Barta's bound for the XXZ model on a square antiprism

For 8 spins 1/2, H = Σ (−SᵢˣSⱼˣ − SᵢʸSⱼʸ − 0.5 SᵢᶻSⱼᶻ) over 16 bonds: 1–2, 1–4, 1–5, 1–6, 2–3, 2–6, 2–7, 3–4, 3–7, 3–8, 4–5, 4–8, 5–6, 5–8, 6–7, 7–8. Bound the lowest energy E with total Sᶻ = 0, and the step from E to the lowest energy with Sᶻ = 1.

Bounds are rounded outwards (lower ones down, upper ones up) unless marked “about”, and the stars' minima are rounded down. Errors and the step's range come from the printed bounds.

Every exchange element is −1/2, though the graph has odd loops, so E ≥ min Hψ/ψ for any ψ > 0 on the 70 configurations with 4 spins down. If a counts antiparallel bonds, ψ = 1 has Hψ/ψ = −2 − 0.25a. As a is at most 12 and averages 16×2×4×4/(8×7) = 64/7, −5 ≤ E ≤ −4.285.

Take ψ = tᵃ with t = 1.05. Exchanging an antiparallel bond's spins adds −½t^(the change in a) to the diagonal energy. The worst configuration at each a:
a | configurations | down spins of the worst | Hψ/ψ
12 | 4 | {1,3,5,7} | 1 − ½(12t⁻²) ≥ −4.443
10 | 40 | {1,2,3,5} | 0.5 − ½(t² + 6 + 3t⁻²) ≥ −4.412
8 | 18 | {1,2,3,4} | −½(8t²) ≥ −4.410
6 | 8 | {1,2,5,6} | −0.5 − ½(4t⁴ + 2t²) ≥ −4.034
So E ≥ −4.443. Raising t worsens the row a = 8, and lowering it a = 12. Numerically, those values of a hold 22% and 7.9% of the true state's weight.

For comparison, a star of d bonds with Sᶻ = m has its lowest level at −Δ/4 − ½√((d+1)²/4 + (Δ² − 1)m²) if |m| ≤ (d − 1)/2, where Δ = −0.5 is the zz coupling. Its polarized states, at Δd/4, lie higher. H is half the sum of the stars of 4 bonds around every site, with the minima 0.125 − ½√(2.5² − 0.75×0.5²), so E ≥ ½(−8×1.107) = −4.428.

The eigenvector certifies −4.32570 ≤ E ≤ −4.32569. Barta's and Rayleigh's bounds, each optimized, with parameters counted after symmetry and errors relative to that upper end:
  tᵃ (1 parameter): −4.425 (2.3%) and −4.3244 (0.030%)
  a factor per bond (2 parameters): −4.361 (0.82%) and −4.32561 (0.0018%)
  + pairs at distance 2 (3 parameters): −4.3346 (0.21%) and −4.32566 (<0.001%)
Rayleigh's best t is about 1.070, and at its unrounded value Barta's bound is about −4.6.

With 3 spins down, such functions give [−4.1807, −4.17702]. So by them alone the step lies between −4.1807 + 4.32566 = 0.14496 and −4.17702 + 4.3346 = 0.15758. That sector's eigenvector certifies [−4.17703, −4.17702], and the two eigenvectors narrow the difference to [0.14866, 0.14868].